Three-index conditions on a few orbitals: HBF⁺, (10e, 9o)

The model geometry is linear, with these bond lengths in Å: B–F 1.21; B–H 1.19. H is the Coulomb Hamiltonian of 10 electrons in the 9 natural orbitals of a ¹A₁ CASSCF/cc-pVDZ solution, with 2 inner orbitals (2 a₁) kept full. This finite model is defined by its integrals in double precision, and its lower bounds say nothing about the continuum.

Orbitals (C2v labels; main atomic weights; outer means beyond the valence shells):
1 (a₁): σ on F; F 2s 82%, F 2p 10%
2 (a₁): σ(B–F, B–H); B 2s 39%, H 1s 28%, F 2p 25%
3 (a₁): σ(B–F, B–H); F 2p 52%, B 2p 30%
4 (b₁), 5 (b₂): F 2pπ
6 (a₁): σ*(B–F, B–H); B 2s 47%, H 1s 19%, non-valence 18%
7 (b₁), 8 (b₂): partly outer F pπ
9 (a₁): σ*(B–H); H 1s 36%, B 2p 34%, non-valence 20%

The determinant Φ with occupations |222220000⟩ lies at −124.4032 hartree. E is H's lowest singlet eigenvalue, in millihartree (mEh) from there, and −E will be called the correlation energy. On which orbitals must T1 and T2′ be imposed to mend the DQG lower bound?

Energy bounds are rounded outwards (lower ones down, upper ones up). The gaps and percentages that follow come from the printed numbers.

⟨H⟩ is linear in the one- and two-electron density matrices (the moments), so its minimum under conditions that every state obeys is a lower bound, here certified in interval arithmetic. The minimizing moments are called the optimum. With annihilators a, occupations n = a†a and their total N, ⟨B†B⟩ ≥ 0 for any linear combination B of monomials aa (D), a†a† (Q) or a†a (G). For aaa (T1) or a†aa (T2), the three-electron terms cancel in ⟨B†B + BB†⟩ ≥ 0. T2′ is ⟨B†B + CC†⟩ ≥ 0, where C is of type a†aa and B adds single annihilators to it. The moments are spin-invariant, and obey the sum rules ⟨X(N − 10)⟩ = ⟨XS_z⟩ = 0 for X = 1 or a†a.

Full CI (1,436 ¹A₁ functions) gives a state Ψ with the leading weights |222220000⟩ 0.958, |222110110⟩ 0.0074, |211221001⟩ 0.0043, |222020200⟩ 0.0043, |222200020⟩ 0.0043, |221121100⟩ 0.0031 and occupations 1.999, 1.983, 1.979, 1.976, 1.976, 0.024, 0.024, 0.024, 0.014. Ψ proves E ≤ −124.822 and is numerically exact, so a lower bound's gap to that is its own slack. DQG gives E ≥ −131.02 in 0.3 s, a gap of 6.198 mEh, or 5.0% of the correlation energy.

Restricted to k orbitals, T1 and T2′ are matrices with one row for each operator, or k(2k² − k + 1) spin-adapted rows. The DQG optimum, with (uncertified) occupations 1.999, 1.981, 1.979, 1.974, 1.974, 0.027, 0.026, 0.026, 0.014, violates them by over 10⁻⁵ on 7 of the 36 pairs, 49 of the 84 triples and 110 of the 126 quadruples of orbitals. An eigenvalue is the least value of a condition's mean square over B with coefficients of norm 1. Each line below adds the conditions on one of the most violated sets to DQG, or on all sets of a size at once, as separate matrices.
orbitals | rows | lowest eigenvalue | E ≥ | DQG gap closed
{4,7} | 14 | −0.00061 | −131.00 | 0.3%
{5,8} | 14 | −0.00061 | −131.00 | 0.3%
{2,4,7} | 48 | −0.0011 | −130.96 | 1.0%
{2,5,8} | 48 | −0.0011 | −130.96 | 1.0%
{3,6,9} | 48 | −0.0010 | −130.91 | 1.8%
{2,3,6,9} | 116 | −0.0018 | −129.99 | 17%
{2,3,4,7} | 116 | −0.0013 | −130.90 | 1.9%
{2,3,5,8} | 116 | −0.0013 | −130.90 | 1.9%
{1,2,5,8} | 116 | −0.0012 | −130.92 | 1.6%
all pairs | 504 | – | −130.91 | 1.8%
all triples | 4032 | – | −130.42 | 9.7%

Now grow the best of those quadruples, 2, 3 [σ(B–F, B–H)], 6 [σ*(B–F, B–H)] and 9 [σ*(B–H)], by adding each time the orbital that exposes the lowest eigenvalue. The DQG optimum violates T1 on the set. For B = a₉↑a₆↑a₃↑ (braces are anticommutators), {B†, B} = n₃↑n₆↑n₉↑ + (1−n₃↑)(1−n₆↑)(1−n₉↑) = 1 − n₃↑ − n₆↑ − n₉↑ + n₃↑n₆↑ + n₃↑n₉↑ + n₆↑n₉↑ has the mean 0.0002 in Ψ, but −0.0010 in that optimum.
The DQG optimum violates T2′ on the set. Take B₁ = a†₂↓a₉↑a₃↑, B₂ = a†₃↓a₆↑a₃↑ and B₃ = a†₉↓a₉↑a₆↑.
rounded mean of | Ψ | DQG
{B₁†, B₁} = (1−n₂↓)n₃↑n₉↑ + n₂↓(1−n₃↑)(1−n₉↑) = n₂↓ − n₂↓n₃↑ − n₂↓n₉↑ + n₃↑n₉↑ | 0.00686 | 0.00713
{B₂†, B₂} = n₃↑(1−n₃↓)n₆↑ + (1−n₃↑)n₃↓(1−n₆↑) | 0.00432 | 0.00361
{B₃†, B₃} = n₆↑n₉↑(1−n₉↓) + (1−n₆↑)(1−n₉↑)n₉↓ | 0.00170 | 0.00097
{B₁†, B₂} = −[n₃↑ + (1−n₃↑)]a†₃↓a†₉↑a₆↑a₂↓ = −a†₃↓a†₉↑a₆↑a₂↓ | −0.00286 | −0.00321
{B₁†, B₃} = [n₉↑ + (1−n₉↑)]a†₃↑a†₉↓a₆↑a₂↓ = a†₃↑a†₉↓a₆↑a₂↓ | 0.00051 | 0.00016
{B₂†, B₃} = −[n₆↑ + (1−n₆↑)]a†₃↑a†₉↓a₉↑a₃↓ = −a†₃↑a†₉↓a₉↑a₃↓ | 0.00155 | 0.00188
For B = B₁ + 2B₂ − 3B₃, the last column gives ⟨B†B + BB†⟩ = 0.00713 + 4×0.00361 + 9×0.00097 − 4×0.00321 − 6×0.00016 − 12×0.00188 = −0.00606, against 0.00634 in Ψ. With 116 rows on {2,3,6,9} (0.4 s), E ≥ −129.99: 17% of the DQG gap is closed.

Adding orbital 1, 4, 5, 7 or 8 would expose an eigenvalue of −0.00090, −0.0013, −0.0013, −0.0013 or −0.0013, so 4 [F 2pπ] is next. The previous optimum violates T2′ on the enlarged set. Take B₁ = a†₄↓a₉↑a₃↑, B₂ = a†₄↓a₉↑a₂↑ and B₃ = a†₄↓a₆↑a₂↑.
rounded mean of | Ψ | optimum
{B₁†, B₁} = n₃↑(1−n₄↓)n₉↑ + (1−n₃↑)n₄↓(1−n₉↑) = n₄↓ − n₃↑n₄↓ + n₃↑n₉↑ − n₄↓n₉↑ | 0.0055 | 0.0055
{B₂†, B₂} = n₂↑(1−n₄↓)n₉↑ + (1−n₂↑)n₄↓(1−n₉↑) | 0.0054 | 0.0036
{B₃†, B₃} = n₂↑(1−n₄↓)n₆↑ + (1−n₂↑)n₄↓(1−n₆↑) | 0.0042 | 0.0026
{B₁†, B₂} = [(1−n₄↓)n₉↑ − n₄↓(1−n₉↑)]a†₃↑a₂↑ = −(n₄↓ − n₉↑)a†₃↑a₂↑ | −0.0001 | −0.0010
{B₁†, B₃} = [(1−n₄↓) + n₄↓]a†₃↑a†₉↑a₆↑a₂↑ = a†₃↑a†₉↑a₆↑a₂↑ | 0.0034 | 0.0033
{B₂†, B₃} = [n₂↑(1−n₄↓) − (1−n₂↑)n₄↓]a†₉↑a₆↑ = (n₂↑ − n₄↓)a†₉↑a₆↑ | 0.0027 | 0.0020
For B = B₁ + B₂ − 2B₃, the last column gives ⟨B†B + BB†⟩ = 0.0055 + 0.0036 + 4×0.0026 − 2×0.0010 − 4×0.0033 − 4×0.0020 = −0.0037, against 0.0031 in Ψ. With 230 rows on {2,3,4,6,9} (0.6 s), E ≥ −129.80: 20% of the DQG gap is closed.

Adding orbital 1, 5, 7 or 8 would expose an eigenvalue of −0.00092, −0.0027, −0.0016 or −0.0018, so 5 [F 2pπ] is next. The previous optimum violates T2′ on the enlarged set. Take B₁ = a†₅↓a₉↑a₃↑, B₂ = a†₅↓a₉↑a₂↑ and B₃ = a†₅↓a₆↑a₂↑.
rounded mean of | Ψ | optimum
{B₁†, B₁} = n₃↑(1−n₅↓)n₉↑ + (1−n₃↑)n₅↓(1−n₉↑) = n₅↓ − n₃↑n₅↓ + n₃↑n₉↑ − n₅↓n₉↑ | 0.0055 | 0.0057
{B₂†, B₂} = n₂↑(1−n₅↓)n₉↑ + (1−n₂↑)n₅↓(1−n₉↑) | 0.0054 | 0.0032
{B₃†, B₃} = n₂↑(1−n₅↓)n₆↑ + (1−n₂↑)n₅↓(1−n₆↑) | 0.0042 | 0.0021
{B₁†, B₂} = [(1−n₅↓)n₉↑ − n₅↓(1−n₉↑)]a†₃↑a₂↑ = −(n₅↓ − n₉↑)a†₃↑a₂↑ | −0.0001 | −0.0013
{B₁†, B₃} = [(1−n₅↓) + n₅↓]a†₃↑a†₉↑a₆↑a₂↑ = a†₃↑a†₉↑a₆↑a₂↑ | 0.0034 | 0.0033
{B₂†, B₃} = [n₂↑(1−n₅↓) − (1−n₂↑)n₅↓]a†₉↑a₆↑ = (n₂↑ − n₅↓)a†₉↑a₆↑ | 0.0027 | 0.0020
For B = B₁ + B₂ − B₃, the last column gives ⟨B†B + BB†⟩ = 0.0057 + 0.0032 + 0.0021 − 2×0.0013 − 2×0.0033 − 2×0.0020 = −0.0022, against 0.0027 in Ψ. With 402 rows on {2,3,4,5,6,9} (0.8 s), E ≥ −129.37: 27% of the DQG gap is closed.

Adding orbital 1, 7 or 8 would expose an eigenvalue of −0.00092, −0.0014 or −0.0014, so 7 [partly outer F pπ] is next. The previous optimum violates T1 on the enlarged set. Take B₁ = a₇↑a₂↓a₂↑ and B₂ = a₇↑a₄↓a₄↑.
rounded mean of | Ψ | optimum
{B₁†, B₁} = n₂↑n₂↓n₇↑ + (1−n₂↑)(1−n₂↓)(1−n₇↑) = 1 − n₂↑ − n₂↓ − n₇↑ + n₂↑n₂↓ + n₂↑n₇↑ + n₂↓n₇↑ | 0.01493 | 0.01420
{B₂†, B₂} = n₄↑n₄↓n₇↑ + (1−n₄↑)(1−n₄↓)(1−n₇↑) | 0.00050 | 0.00000
{B₁†, B₂} = [n₇↑ + (1−n₇↑)]a†₂↑a†₂↓a₄↓a₄↑ = a†₂↑a†₂↓a₄↓a₄↑ | 0.00100 | 0.00162
In the last column B₂ has a mean square of about zero, which by Cauchy–Schwarz leaves no room for such a cross term. For B = B₁ − 6B₂, ⟨B†B + BB†⟩ = 0.01420 + 36×0.00000 − 12×0.00162 = −0.00524, against 0.02093 in Ψ. With 644 rows on {2,3,4,5,6,7,9} (1.3 s), E ≥ −128.79: 36% of the DQG gap is closed.

Adding orbital 1 or 8 would expose an eigenvalue of −0.00099 or −0.0014, so 8 [partly outer F pπ] is next. The previous optimum violates T1 on the enlarged set. Take B₁ = a₅↑a₂↓a₂↑ and B₂ = a₈↓a₈↑a₅↑.
rounded mean of | Ψ | optimum
{B₁†, B₁} = n₂↑n₂↓n₅↑ + (1−n₂↑)(1−n₂↓)(1−n₅↑) = 1 − n₂↑ − n₂↓ − n₅↑ + n₂↑n₂↓ + n₂↑n₅↑ + n₂↓n₅↑ | 0.97654 | 0.97730
{B₂†, B₂} = n₅↑n₈↑n₈↓ + (1−n₅↑)(1−n₈↑)(1−n₈↓) | 0.00050 | 0.00024
{B₁†, B₂} = [n₅↑ + (1−n₅↑)]a†₂↑a†₂↓a₈↓a₈↑ = a†₂↑a†₂↓a₈↓a₈↑ | −0.00954 | −0.02090
In the last column the cross term's size exceeds the Cauchy–Schwarz limit √(0.97730×0.00024) = 0.01532. For B = B₁ + 33B₂, ⟨B†B + BB†⟩ = 0.97730 + 1089×0.00024 − 66×0.02090 = −0.14074, against 0.89140 in Ψ.
The previous optimum violates T2′ on the enlarged set. Take B₁ = a†₅↓a₉↑a₄↓, B₂ = a†₅↑a₉↑a₄↑, B₃ = a†₈↑a₉↑a₇↑ and B₄ = a†₈↓a₉↑a₇↓.
rounded mean of | Ψ | optimum
{B₁†, B₁} = n₄↓(1−n₅↓)n₉↑ + (1−n₄↓)n₅↓(1−n₉↑) = n₅↓ − n₄↓n₅↓ + n₄↓n₉↑ − n₅↓n₉↑ | 0.01023 | 0.01117
{B₂†, B₂} = n₄↑(1−n₅↑)n₉↑ + (1−n₄↑)n₅↑(1−n₉↑) | 0.01023 | 0.01106
{B₃†, B₃} = n₇↑(1−n₈↑)n₉↑ + (1−n₇↑)n₈↑(1−n₉↑) | 0.01035 | 0.01052
{B₄†, B₄} = n₇↓(1−n₈↓)n₉↑ + (1−n₇↓)n₈↓(1−n₉↑) | 0.01035 | 0.01043
{B₁†, B₂} = −[n₉↑ + (1−n₉↑)]a†₄↓a†₅↑a₅↓a₄↑ = −a†₄↓a†₅↑a₅↓a₄↑ | 0.00110 | 0.00143
{B₁†, B₃} = [n₉↑ + (1−n₉↑)]a†₄↓a†₈↑a₇↑a₅↓ = a†₄↓a†₈↑a₇↑a₅↓ | 0.00174 | 0.00225
{B₁†, B₄} = [n₉↑ + (1−n₉↑)]a†₄↓a†₈↓a₇↓a₅↓ = a†₄↓a†₈↓a₇↓a₅↓ | 0.00935 | 0.01014
{B₂†, B₃} = [n₉↑ + (1−n₉↑)]a†₄↑a†₈↑a₇↑a₅↑ = a†₄↑a†₈↑a₇↑a₅↑ | 0.00935 | 0.01014
{B₂†, B₄} = [n₉↑ + (1−n₉↑)]a†₄↑a†₈↓a₇↓a₅↑ = a†₄↑a†₈↓a₇↓a₅↑ | 0.00174 | 0.00225
{B₃†, B₄} = −[n₉↑ + (1−n₉↑)]a†₇↑a†₈↓a₈↑a₇↓ = −a†₇↑a†₈↓a₈↑a₇↓ | 0.00110 | 0.00145
For B = B₁ + B₂ − B₃ − B₄, the last column gives ⟨B†B + BB†⟩ = 0.01117 + 0.01106 + 0.01052 + 0.01043 + 2×0.00143 − 2×0.00225 − 2×0.01014 − 2×0.01014 − 2×0.00225 + 2×0.00145 = −0.00062, against 0.00120 in Ψ. With 968 rows on {2,3,4,5,6,7,8,9} (2.3 s), E ≥ −127.59: 55% of the DQG gap is closed.

Orbital 1 [σ on F] comes last. With 1,386 rows on {1,2,3,4,5,6,7,8,9} (5.1 s), E ≥ −125.128: 95% of the DQG gap is closed, and 0.306 mEh (0.25% of the correlation energy) is left.

So 8 of the 9 orbitals, with 70% of the rows, bring 58% of what all 9 gain.